# Ruling out fractional charges with products of consecutive integers: H₅⁻ as a trigonal bipyramid with edges of 1.45 Å

H₅⁻, as a trigonal bipyramid (apexes last) with edges of 1.45 Å. We keep all 6 electrons, in 5 atom-centred combinations of ROHF/cc-pVDZ orbitals of the triplet. They are 1 = s(H1), 2 = s(H2), 3 = s(H3), 4 = s(H4), 5 = s(H5). Only h_pp and the Coulomb integrals (pp|qq) are kept, with the mean field of the other repulsion integrals included in h.

H = Σ h_pq E_pq + ½ Σ (pq|rs) (E_pq E_rs − δ_qr E_ps), where E_pq = a†_p↑ a_q↑ + a†_p↓ a_q↓. It is defined by these rounded integrals, in units of 10 millihartree, with h_pq = h_qp and (pq|rs) = (qp|rs) = (rs|pq). Any others are zero.
h11 = −178, h22 = −178, h33 = −178, h44 = −170, h55 = −170
(11|11) = 60, (11|22) = 31, (11|33) = 31, (11|44) = 32, (11|55) = 32, (22|22) = 60, (22|33) = 31, (22|44) = 32, (22|55) = 32, (33|33) = 60, (33|44) = 32, (33|55) = 32, (44|44) = 64, (44|55) = 22, (55|55) = 64

Proved bounds with decimals are rounded down, and the gaps between bounds come from the printed numbers. Means, estimates and other approximate numbers below are rounded one at a time, so a list of them can miss its exact total in the last digit, and one that shows as zero may just be small. The bounds and gains that are used to compare choices come from unrounded coefficients, so a proof with rounded ones can differ from them. Choices that are combined are tuned again together, so their gains do not simply add.

With no hopping, H depends only on the occupations n_p, which are 0, 1 or 2 and add up to 6:
H = Σ h_pp n_p + ½ Σ (pp|pp) n_p (n_p − 1) + Σ_{p<q} (pp|qq) n_p n_q.
Its lowest value E belongs to the best way of assigning whole electrons to the atoms' orbitals. Finding that is hard in general, and a lower bound that is to stay tight as a real molecule's bonds are pulled apart has to solve a problem of this type. The aim is to prove which assignment is best without listing them all.

## Letting the occupations be any real numbers

Eliminate n5 with the total, and complete the square in each of the others. The weights are all positive, and the constant that is left gives E ≥ −569.80. All the squares vanish when every orbital has the same potential, as in electronegativity equalization, which happens at
n ≈ (1.22, 1.22, 1.22, 1.17, 1.17).

## A good assignment

Rounding these so as to keep their total gives the occupations 21111, with the energy −559. Now try moving one electron at a time.
From 21111, the best moves change the energy by 0 for 1 → 2, 0 for 1 → 3, 4 for 1 → 4 and 4 for 1 → 5. None of them lowers it, so E ≤ −559.

## Using that they are integers

Any sum q of occupations, with signs, is an integer, so (q − k)(q − k − 1) ≥ 0 for every integer k. Products of any two of the n_p and 2 − n_p are nonnegative too. We may subtract positive multiples of these from H, so long as its quadratic part stays positive, and complete the squares again. A product can help only if it is negative where the bound is now reached. And if the proof is to be exact, the product must be zero for the best assignment.

So in each round we use the unrounded occupations to evaluate (q − k)(q − k − 1) for every short sum q, with the k that makes it lowest, and every product of two of the n_p and 2 − n_p. Each table below has up to ten of the negative ones, picked to favour those that are short, strongly negative, and zero for our assignment. Rounding their tuned multiples can make the quadratic part negative, so we try five choices of safety margin and number of decimals, and keep the first whose bound rounds up to the highest integer.

## Round 1

With sums of up to three occupations, there are 110 products to choose from.

| product | its value there | gain, if it alone is added (computed) |
| --- | --- | --- |
| (n1 − 1)(n1 − 2) | −0.17 | 0.8 |
| (n2 − 1)(n2 − 2) | −0.17 | 0.8 |
| (n3 − 1)(n3 − 2) | −0.17 | 0.8 |
| (n4 − 1)(n4 − 2) | −0.14 | 0.6 |
| (n5 − 1)(n5 − 2) | −0.14 | 0.6 |
| (n1 + n2 − 2)(n1 + n2 − 3) | −0.25 | 2.1 |
| (n1 + n3 − 2)(n1 + n3 − 3) | −0.25 | 2.1 |
| (n1 + n4 − 2)(n1 + n4 − 3) | −0.24 | 2.1 |
| (n1 + n5 − 2)(n1 + n5 − 3) | −0.24 | 2.1 |
| (n2 + n3 − 2)(n2 + n3 − 3) | −0.25 | 2.1 |

Each of these is zero for 21111.

Tuning all the multiples together, and leaving out those that add little, subtract
6.5(n2 − 1)(n2 − 2) + 6.5(n3 − 1)(n3 − 2) + 3.6(n4 − 1)(n4 − 2) + 4.8(n5 − 1)(n5 − 2) + 6.5(n1 + n2 − 2)(n1 + n2 − 3) + 6.5(n1 + n3 − 2)(n1 + n3 − 3) + 7.8(n1 + n4 − 2)(n1 + n4 − 3) + 6.7(n1 + n5 − 2)(n1 + n5 − 3)
Completing the squares exactly then gives E ≥ −559.78.

## Result

Every assignment has an integer energy, so the bound can be rounded up. That proves that E = −559 exactly for this Hamiltonian, and that no assignment is better than 21111. Letting the occupations be any real numbers made the first bound too low by about 108 millihartree.

# The same method for 10 electrons in 9 orbitals of diazirine with its C–H5 bond stretched to 1.20 Å

Diazirine (CH₂N₂, SMILES C1N=N1, with its heavy atoms numbered from the left), with its C–H5 bond stretched from 1.08 to 1.20 Å. Bond lengths in Å: C–N2, C–N3 1.44; C–H4 1.08. We keep 10 electrons in 9 atom-centred combinations of RHF/6-31G orbitals, and freeze the other 12. They are 1 = sp(C→N2), 2 = sp(N2→C), 3 = sp(C→N3), 4 = sp(N3→C), 5 = sp(C→H4), 6 = s(H4), 7 = sp(C→H5), 8 = s(H5), 9 = sp(N2). Only h_pp and the Coulomb integrals (pp|qq) are kept, with the mean field of the other repulsion integrals included in h.

H = Σ h_pq E_pq + ½ Σ (pq|rs) (E_pq E_rs − δ_qr E_ps), where E_pq = a†_p↑ a_q↑ + a†_p↓ a_q↓. It is defined by these rounded integrals, in millihartree, with h_pq = h_qp and (pq|rs) = (qp|rs) = (rs|pq). Any others are zero.
h11 = −4680, h22 = −4532, h33 = −4571, h44 = −3833, h55 = −4592, h66 = −3172, h77 = −4553, h88 = −3083, h99 = −4114
(11|11) = 747, (11|22) = 470, (11|33) = 618, (11|44) = 378, (11|55) = 646, (11|66) = 378, (11|77) = 635, (11|88) = 356, (11|99) = 337, (22|22) = 895, (22|33) = 377, (22|44) = 383, (22|55) = 359, (22|66) = 252, (22|77) = 357, (22|88) = 243, (22|99) = 673, (33|33) = 745, (33|44) = 470, (33|55) = 645, (33|66) = 378, (33|77) = 635, (33|88) = 356, (33|99) = 286, (44|44) = 899, (44|55) = 359, (44|66) = 252, (44|77) = 357, (44|88) = 243, (44|99) = 317, (55|55) = 824, (55|66) = 502, (55|77) = 634, (55|88) = 346, (55|99) = 275, (66|66) = 811, (66|77) = 365, (66|88) = 242, (66|99) = 212, (77|77) = 798, (77|88) = 469, (77|99) = 275, (88|88) = 781, (88|99) = 206, (99|99) = 782

With no hopping, H depends only on the occupations n_p, which are 0, 1 or 2 and add up to 10:
H = Σ h_pp n_p + ½ Σ (pp|pp) n_p (n_p − 1) + Σ_{p<q} (pp|qq) n_p n_q.
Its lowest value E belongs to the best way of assigning whole electrons to the atoms' orbitals.

## Letting the occupations be any real numbers

Eliminate n9 with the total, and complete the square in each of the others. The weights are all positive, and the constant that is left gives E ≥ −23697.8. All the squares vanish when every orbital has the same potential, as in electronegativity equalization, which happens at
n ≈ (0.85, 0.95, 0.75, 1.24, 1.25, 0.63, 1.24, 0.72, 2.37).

## A good assignment

Rounding these so as to keep their total gives the occupations 111111112, with the energy −23595. Now try moving one electron at a time.
From 111111112, the best moves change the energy by 132 for 1 → 3, 124 for 3 → 1, 127 for 5 → 1 and 131 for 5 → 3. None of them lowers it, so E ≤ −23595.

## Round 1

With sums of up to four occupations, there are 1578 products to choose from.

| product | its value there | gain, if it alone is added (computed) |
| --- | --- | --- |
| (2 − n6)(2 − n9) | −0.50 | 19 |
| (n4 − 1)(n4 − 2) | −0.18 | 17 |
| (n5 − 1)(n5 − 2) | −0.19 | 5 |
| (n7 − 1)(n7 − 2) | −0.18 | 5 |
| (n9 − 2)(n9 − 3) | −0.23 | 19 |
| n1 (n1 − 1) | −0.13 | 2 |
| n3 (n3 − 1) | −0.19 | 4 |
| n6 (n6 − 1) | −0.23 | 36 |
| n8 (n8 − 1) | −0.20 | 21 |
| n9 (2 − n9) | −0.87 | 19 |

Each of these is zero for 111111112.

Tuning all the multiples together, and leaving out those that add little, subtract
109(n4 − 1)(n4 − 2) + 86(n9 − 2)(n9 − 3) + 23 n1 (n1 − 1) + 198 n6 (n6 − 1) + 157 n8 (n8 − 1)
Completing the squares exactly then gives E ≥ −23608.7.

## Round 2

With the best multiples, the squares now vanish at n ≈ (1.00, 1.18, 0.91, 1.00, 0.92, 1.00, 0.99, 1.00, 2.00).

| product | its value there | gain, if it alone is added (computed) |
| --- | --- | --- |
| (n2 − 1)(n2 − 2) | −0.15 | 5 |
| n3 (n3 − 1) | −0.08 | 1 |
| n5 (n5 − 1) | −0.07 | 1 |
| (n1 + n2 − 2)(n1 + n2 − 3) | −0.15 | 4 |
| (n2 + n4 − 2)(n2 + n4 − 3) | −0.15 | 5 |
| (n2 + n6 − 2)(n2 + n6 − 3) | −0.15 | 3 |
| (n2 + n8 − 2)(n2 + n8 − 3) | −0.15 | 4 |
| (n2 + n9 − 3)(n2 + n9 − 4) | −0.15 | 13 |
| (n2 − n3)(n2 − n3 − 1) | −0.19 | 4 |
| (n2 − n5)(n2 − n5 − 1) | −0.19 | 4 |

Each of these is zero for 111111112.

Tuning all the multiples together, and leaving out those that add little, subtract in all
160(n4 − 1)(n4 − 2) + 63(n9 − 2)(n9 − 3) + 176 n6 (n6 − 1) + 126 n8 (n8 − 1) + 11 n5 (n5 − 1) + 147(n2 + n9 − 3)(n2 + n9 − 4)
Completing the squares exactly then gives E ≥ −23595.1.

## Result

Every assignment has an integer energy, so the bound can be rounded up. That proves that E = −23595 exactly for this Hamiltonian, and that no assignment is better than 111111112. Letting the occupations be any real numbers made the first bound too low by about 103 millihartree.

# The same method for 10 electrons in 9 orbitals of diazirine with its C–H5 bond stretched to 1.65 Å

Diazirine (CH₂N₂, SMILES C1N=N1, with its heavy atoms numbered from the left), with its C–H5 bond stretched from 1.08 to 1.65 Å. Bond lengths in Å: C–N2, C–N3 1.44; C–H4 1.08. We keep 10 electrons in 9 atom-centred combinations of RHF/6-31G orbitals, and freeze the other 12. They are 1 = sp(C→N2), 2 = sp(N2→C), 3 = sp(C→N3), 4 = sp(N3→C), 5 = sp(C→H4), 6 = s(H4), 7 = sp(C→H5), 8 = s(H5), 9 = sp(N2). Only h_pp and the Coulomb integrals (pp|qq) are kept, with the mean field of the other repulsion integrals included in h.

H = Σ h_pq E_pq + ½ Σ (pq|rs) (E_pq E_rs − δ_qr E_ps), where E_pq = a†_p↑ a_q↑ + a†_p↓ a_q↓. It is defined by these rounded integrals, in millihartree, with h_pq = h_qp and (pq|rs) = (qp|rs) = (rs|pq). Any others are zero.
h11 = −4589, h22 = −4503, h33 = −4480, h44 = −3803, h55 = −4502, h66 = −3133, h77 = −4307, h88 = −2730, h99 = −4099
(11|11) = 752, (11|22) = 471, (11|33) = 621, (11|44) = 379, (11|55) = 644, (11|66) = 377, (11|77) = 602, (11|88) = 291, (11|99) = 338, (22|22) = 896, (22|33) = 377, (22|44) = 383, (22|55) = 355, (22|66) = 252, (22|77) = 350, (22|88) = 215, (22|99) = 673, (33|33) = 750, (33|44) = 471, (33|55) = 644, (33|66) = 377, (33|77) = 601, (33|88) = 291, (33|99) = 286, (44|44) = 899, (44|55) = 355, (44|66) = 252, (44|77) = 350, (44|88) = 215, (44|99) = 317, (55|55) = 832, (55|66) = 504, (55|77) = 598, (55|88) = 283, (55|99) = 272, (66|66) = 814, (66|77) = 352, (66|88) = 210, (66|99) = 212, (77|77) = 719, (77|88) = 374, (77|99) = 272, (88|88) = 687, (88|99) = 187, (99|99) = 783

With no hopping, H depends only on the occupations n_p, which are 0, 1 or 2 and add up to 10:
H = Σ h_pp n_p + ½ Σ (pp|pp) n_p (n_p − 1) + Σ_{p<q} (pp|qq) n_p n_q.
Its lowest value E belongs to the best way of assigning whole electrons to the atoms' orbitals.

## Letting the occupations be any real numbers

Eliminate n9 with the total, and complete the square in each of the others. The weights are all positive, and the constant that is left gives E ≥ −23248.1. All the squares vanish when every orbital has the same potential, as in electronegativity equalization, which happens at
n ≈ (0.76, 0.98, 0.70, 1.23, 1.35, 0.58, 1.20, 0.88, 2.33).

## A good assignment

Rounding these so as to keep their total gives the occupations 111111112, with the energy −23154. Now try moving one electron at a time.
From 111111112, the best moves change the energy by 131 for 1 → 3, 109 for 1 → 7, 129 for 3 → 1 and 108 for 3 → 7. None of them lowers it, so E ≤ −23154.

## Round 1

With sums of up to four occupations, there are 1578 products to choose from.

| product | its value there | gain, if it alone is added (computed) |
| --- | --- | --- |
| (n4 − 1)(n4 − 2) | −0.18 | 15 |
| (n5 − 1)(n5 − 2) | −0.23 | 11 |
| (n7 − 1)(n7 − 2) | −0.16 | 3 |
| (n9 − 2)(n9 − 3) | −0.22 | 16 |
| n1 (n1 − 1) | −0.18 | 4 |
| n3 (n3 − 1) | −0.21 | 6 |
| n6 (n6 − 1) | −0.24 | 48 |
| n9 (2 − n9) | −0.77 | 16 |
| (n6 + n8 − 1)(n6 + n8 − 2) | −0.25 | 35 |
| (n7 + n9 − 3)(n7 + n9 − 4) | −0.25 | 12 |

Each of these is zero for 111111112.

Tuning all the multiples together, and leaving out those that add little, subtract
88(n4 − 1)(n4 − 2) + 84(n9 − 2)(n9 − 3) + 45 n1 (n1 − 1) + 31 n3 (n3 − 1) + 139 n6 (n6 − 1) + 73(n6 + n8 − 1)(n6 + n8 − 2)
Completing the squares exactly then gives E ≥ −23165.1.

## Round 2

With the best multiples, the squares now vanish at n ≈ (1.00, 1.16, 1.00, 1.00, 0.90, 1.00, 0.95, 1.00, 2.00).

| product | its value there | gain, if it alone is added (computed) |
| --- | --- | --- |
| (n2 − 1)(n2 − 2) | −0.13 | 5 |
| n5 (n5 − 1) | −0.09 | 2 |
| (n1 + n2 − 2)(n1 + n2 − 3) | −0.13 | 2 |
| (n2 + n3 − 2)(n2 + n3 − 3) | −0.13 | 2 |
| (n2 + n4 − 2)(n2 + n4 − 3) | −0.13 | 4 |
| (n2 + n6 − 2)(n2 + n6 − 3) | −0.13 | 2 |
| (n2 + n8 − 2)(n2 + n8 − 3) | −0.13 | 3 |
| (n2 + n9 − 3)(n2 + n9 − 4) | −0.13 | 11 |
| (n2 − n5)(n2 − n5 − 1) | −0.19 | 4 |
| (n2 − n7)(n2 − n7 − 1) | −0.16 | 3 |

Each of these is zero for 111111112.

Tuning all the multiples together, and leaving out those that add little, subtract in all
138(n4 − 1)(n4 − 2) + 61(n9 − 2)(n9 − 3) + 24 n1 (n1 − 1) + 25 n3 (n3 − 1) + 155 n6 (n6 − 1) + 43(n6 + n8 − 1)(n6 + n8 − 2) + 17 n5 (n5 − 1) + 129(n2 + n9 − 3)(n2 + n9 − 4)
Completing the squares exactly then gives E ≥ −23154.1.

## Result

Every assignment has an integer energy, so the bound can be rounded up. That proves that E = −23154 exactly for this Hamiltonian, and that no assignment is better than 111111112. Letting the occupations be any real numbers made the first bound too low by about 94 millihartree.

# The same method for 10 electrons in 9 orbitals of diazirine with its C–H5 bond stretched to 2.30 Å

Diazirine (CH₂N₂, SMILES C1N=N1, with its heavy atoms numbered from the left), with its C–H5 bond stretched from 1.08 to 2.30 Å. Bond lengths in Å: C–N2, C–N3 1.44; C–H4 1.08. We keep 10 electrons in 9 atom-centred combinations of RHF/6-31G orbitals, and freeze the other 12. They are 1 = sp(C→N2), 2 = sp(N2→C), 3 = sp(C→N3), 4 = sp(N3→C), 5 = sp(C→H4), 6 = s(H4), 7 = sp(C→H5), 8 = s(H5), 9 = sp(N2). Only h_pp and the Coulomb integrals (pp|qq) are kept, with the mean field of the other repulsion integrals included in h.

H = Σ h_pq E_pq + ½ Σ (pq|rs) (E_pq E_rs − δ_qr E_ps), where E_pq = a†_p↑ a_q↑ + a†_p↓ a_q↓. It is defined by these rounded integrals, in millihartree, with h_pq = h_qp and (pq|rs) = (qp|rs) = (rs|pq). Any others are zero.
h11 = −4502, h22 = −4478, h33 = −4392, h44 = −3778, h55 = −4412, h66 = −3093, h77 = −4074, h88 = −2320, h99 = −4087
(11|11) = 756, (11|22) = 472, (11|33) = 623, (11|44) = 379, (11|55) = 640, (11|66) = 376, (11|77) = 574, (11|88) = 228, (11|99) = 338, (22|22) = 896, (22|33) = 378, (22|44) = 383, (22|55) = 350, (22|66) = 251, (22|77) = 347, (22|88) = 184, (22|99) = 674, (33|33) = 754, (33|44) = 472, (33|55) = 640, (33|66) = 376, (33|77) = 574, (33|88) = 228, (33|99) = 287, (44|44) = 900, (44|55) = 350, (44|66) = 252, (44|77) = 347, (44|88) = 184, (44|99) = 318, (55|55) = 833, (55|66) = 504, (55|77) = 572, (55|88) = 224, (55|99) = 269, (66|66) = 817, (66|77) = 342, (66|88) = 176, (66|99) = 211, (77|77) = 646, (77|88) = 282, (77|99) = 273, (88|88) = 612, (88|99) = 165, (99|99) = 785

With no hopping, H depends only on the occupations n_p, which are 0, 1 or 2 and add up to 10:
H = Σ h_pp n_p + ½ Σ (pp|pp) n_p (n_p − 1) + Σ_{p<q} (pp|qq) n_p n_q.
Its lowest value E belongs to the best way of assigning whole electrons to the atoms' orbitals.

## Letting the occupations be any real numbers

Eliminate n9 with the total, and complete the square in each of the others. The weights are all positive, and the constant that is left gives E ≥ −22756.8. All the squares vanish when every orbital has the same potential, as in electronegativity equalization, which happens at
n ≈ (0.79, 0.99, 0.68, 1.24, 1.45, 0.55, 1.02, 0.97, 2.31).

## A good assignment

Rounding these so as to keep their total gives the occupations 111111112, with the energy −22660. Now try moving one electron at a time.
From 111111112, the best moves change the energy by 116 for 1 → 7, 126 for 3 → 1, 126 for 3 → 5 and 109 for 3 → 7. None of them lowers it, so E ≤ −22660.

## Round 1

With sums of up to four occupations, there are 1578 products to choose from.

| product | its value there | gain, if it alone is added (computed) |
| --- | --- | --- |
| (n4 − 1)(n4 − 2) | −0.18 | 16 |
| (n5 − 1)(n5 − 2) | −0.25 | 19 |
| (n9 − 2)(n9 − 3) | −0.21 | 13 |
| n1 (n1 − 1) | −0.17 | 3 |
| n3 (n3 − 1) | −0.22 | 7 |
| n6 (n6 − 1) | −0.25 | 53 |
| n9 (2 − n9) | −0.71 | 13 |
| (n1 + n3 − 1)(n1 + n3 − 2) | −0.25 | 11 |
| (n5 + n7 − 2)(n5 + n7 − 3) | −0.25 | 11 |
| (n6 + n8 − 1)(n6 + n8 − 2) | −0.25 | 40 |

Each of these is zero for 111111112.

Tuning all the multiples together, and leaving out those that add little, subtract
104(n4 − 1)(n4 − 2) + 87(n9 − 2)(n9 − 3) + 46 n1 (n1 − 1) + 34 n3 (n3 − 1) + 211 n6 (n6 − 1)
Completing the squares exactly then gives E ≥ −22673.8.

## Round 2

With the best multiples, the squares now vanish at n ≈ (1.00, 1.19, 1.00, 1.00, 0.99, 1.00, 0.86, 0.96, 2.00).

| product | its value there | gain, if it alone is added (computed) |
| --- | --- | --- |
| (n2 − 1)(n2 − 2) | −0.15 | 5 |
| n7 (n7 − 1) | −0.12 | 2 |
| (n1 + n2 − 2)(n1 + n2 − 3) | −0.15 | 3 |
| (n2 + n3 − 2)(n2 + n3 − 3) | −0.15 | 2 |
| (n2 + n4 − 2)(n2 + n4 − 3) | −0.15 | 5 |
| (n2 + n5 − 2)(n2 + n5 − 3) | −0.15 | 3 |
| (n2 + n6 − 2)(n2 + n6 − 3) | −0.15 | 3 |
| (n2 + n9 − 3)(n2 + n9 − 4) | −0.15 | 14 |
| (n2 − n7)(n2 − n7 − 1) | −0.22 | 6 |
| (n2 − n8)(n2 − n8 − 1) | −0.17 | 6 |

Each of these is zero for 111111112.

Tuning all the multiples together, and leaving out those that add little, subtract in all
147(n4 − 1)(n4 − 2) + 57(n9 − 2)(n9 − 3) + 22 n1 (n1 − 1) + 28 n3 (n3 − 1) + 192 n6 (n6 − 1) + 11 n7 (n7 − 1) + 139(n2 + n9 − 3)(n2 + n9 − 4)
Completing the squares exactly then gives E ≥ −22660.1.

## Result

Every assignment has an integer energy, so the bound can be rounded up. That proves that E = −22660 exactly for this Hamiltonian, and that no assignment is better than 111111112. Letting the occupations be any real numbers made the first bound too low by about 97 millihartree.

# The same method for 10 electrons in 9 orbitals of the molecule C1NCO1

The molecule C₂H₅NO (SMILES C1NCO1, with its heavy atoms numbered from the left). Bond lengths in Å: N–C3 1.46; N–H7 1.01; C3–H8, C3–H9 1.10. We keep 10 electrons in 9 atom-centred combinations of RHF/6-31G* orbitals, and freeze the other 22. They are 1 = sp(N→C3), 2 = sp(C3→N), 3 = sp(N→H7), 4 = s(H7), 5 = sp(C3→H9), 6 = s(H9), 7 = sp(C3→H8), 8 = s(H8), 9 = sp(N). Only h_pp and the Coulomb integrals (pp|qq) are kept, with the mean field of the other repulsion integrals included in h.

H = Σ h_pq E_pq + ½ Σ (pq|rs) (E_pq E_rs − δ_qr E_ps), where E_pq = a†_p↑ a_q↑ + a†_p↓ a_q↓. It is defined by these rounded integrals, in millihartree, with h_pq = h_qp and (pq|rs) = (qp|rs) = (rs|pq). Any others are zero.
h11 = −4995, h22 = −4465, h33 = −4809, h44 = −3201, h55 = −4188, h66 = −3012, h77 = −4187, h88 = −3011, h99 = −4408
(11|11) = 922, (11|22) = 516, (11|33) = 746, (11|44) = 402, (11|55) = 375, (11|66) = 256, (11|77) = 377, (11|88) = 261, (11|99) = 651, (22|22) = 787, (22|33) = 390, (22|44) = 270, (22|55) = 646, (22|66) = 371, (22|77) = 646, (22|88) = 373, (22|99) = 370, (33|33) = 956, (33|44) = 531, (33|55) = 304, (33|66) = 229, (33|77) = 297, (33|88) = 220, (33|99) = 657, (44|44) = 796, (44|55) = 237, (44|66) = 210, (44|77) = 221, (44|88) = 172, (44|99) = 379, (55|55) = 823, (55|66) = 499, (55|77) = 655, (55|88) = 374, (55|99) = 287, (66|66) = 805, (66|77) = 374, (66|88) = 260, (66|99) = 210, (77|77) = 823, (77|88) = 500, (77|99) = 298, (88|88) = 808, (88|99) = 234, (99|99) = 730

With no hopping, H depends only on the occupations n_p, which are 0, 1 or 2 and add up to 10:
H = Σ h_pp n_p + ½ Σ (pp|pp) n_p (n_p − 1) + Σ_{p<q} (pp|qq) n_p n_q.
Its lowest value E belongs to the best way of assigning whole electrons to the atoms' orbitals.

## Letting the occupations be any real numbers

Eliminate n9 with the total, and complete the square in each of the others. The weights are all positive, and the constant that is left gives E ≥ −23165.6. All the squares vanish when every orbital has the same potential, as in electronegativity equalization, which happens at
n ≈ (1.24, 0.77, 1.34, 0.67, 1.19, 0.83, 1.18, 0.79, 1.99).

## A good assignment

Rounding these so as to keep their total gives the occupations 111111112, with the energy −23070. Now try moving one electron at a time.
From 111111112, the best moves change the energy by 47 for 4 → 3, 149 for 7 → 2, 103 for 9 → 1 and 113 for 9 → 3. None of them lowers it, so E ≤ −23070.

## Round 1

With sums of up to four occupations, there are 1578 products to choose from.

| product | its value there | gain, if it alone is added (computed) |
| --- | --- | --- |
| (n1 − 1)(n1 − 2) | −0.18 | 6 |
| (n3 − 1)(n3 − 2) | −0.22 | 14 |
| (n5 − 1)(n5 − 2) | −0.15 | 3 |
| (n7 − 1)(n7 − 2) | −0.15 | 3 |
| n2 (n2 − 1) | −0.18 | 4 |
| n4 (n4 − 1) | −0.22 | 29 |
| n6 (n6 − 1) | −0.14 | 8 |
| n8 (n8 − 1) | −0.17 | 12 |
| (n3 + n7 − 2)(n3 + n7 − 3) | −0.25 | 12 |
| (n4 + n6 − 1)(n4 + n6 − 2) | −0.25 | 40 |

Each of these is zero for 111111112.

Tuning all the multiples together, and leaving out those that add little, subtract
66(n1 − 1)(n1 − 2) + 54(n3 − 1)(n3 − 2) + 20 n2 (n2 − 1) + 197 n4 (n4 − 1) + 145 n6 (n6 − 1) + 156 n8 (n8 − 1)
Completing the squares exactly then gives E ≥ −23080.1.

## Round 2

With the best multiples the quadratic part becomes flat in some directions, so the bound is now reached on a whole line or plane, and what matters is a product's mean over a distribution there. The distribution that the products so far can't rule out has means and variances of about
(1.08, 0.98, 1.11, 0.94, 0.95, 1.00, 0.93, 1.00, 2.01) and (0.07, 0.02, 0.10, 0.05, 0.00, 0.00, 0.00, 0.00, 0.00).

| product | its mean there | gain, if it alone is added (computed) |
| --- | --- | --- |
| n7 (n7 − 1) | −0.06 | 1 |
| (n1 + n3 − 2)(n1 + n3 − 3) | −0.15 | 2 |
| (n1 − n4)(n1 − n4 − 1) | −0.11 | 2 |
| (n1 + n3 + n8 − 3)(n1 + n3 + n8 − 4) | −0.14 | 2 |
| (n1 + n3 + n9 − 4)(n1 + n3 + n9 − 5) | −0.15 | 10 |
| (n1 + n3 − n2 − 1)(n1 + n3 − n2 − 2) | −0.16 | 2 |
| (n1 + n3 − n5 − 1)(n1 + n3 − n5 − 2) | −0.17 | 2 |
| (n1 + n3 − n6 − 1)(n1 + n3 − n6 − 2) | −0.16 | 2 |
| (n1 + n3 − n7 − 1)(n1 + n3 − n7 − 2) | −0.18 | 3 |
| (n1 + n3 − n8 − 1)(n1 + n3 − n8 − 2) | −0.15 | 2 |

Each of these is zero for 111111112.

Tuning all the multiples together, and leaving out those that add little, subtract in all
65(n1 − 1)(n1 − 2) + 66(n3 − 1)(n3 − 2) + 117 n4 (n4 − 1) + 129 n6 (n6 − 1) + 140 n8 (n8 − 1) + 10 n7 (n7 − 1) + 108(n1 + n3 + n9 − 4)(n1 + n3 + n9 − 5) + 7(n1 + n3 − n5 − 1)(n1 + n3 − n5 − 2)
Completing the squares exactly then gives E ≥ −23070.1.

## Result

Every assignment has an integer energy, so the bound can be rounded up. That proves that E = −23070 exactly for this Hamiltonian, and that no assignment is better than 111111112. Letting the occupations be any real numbers made the first bound too low by about 96 millihartree.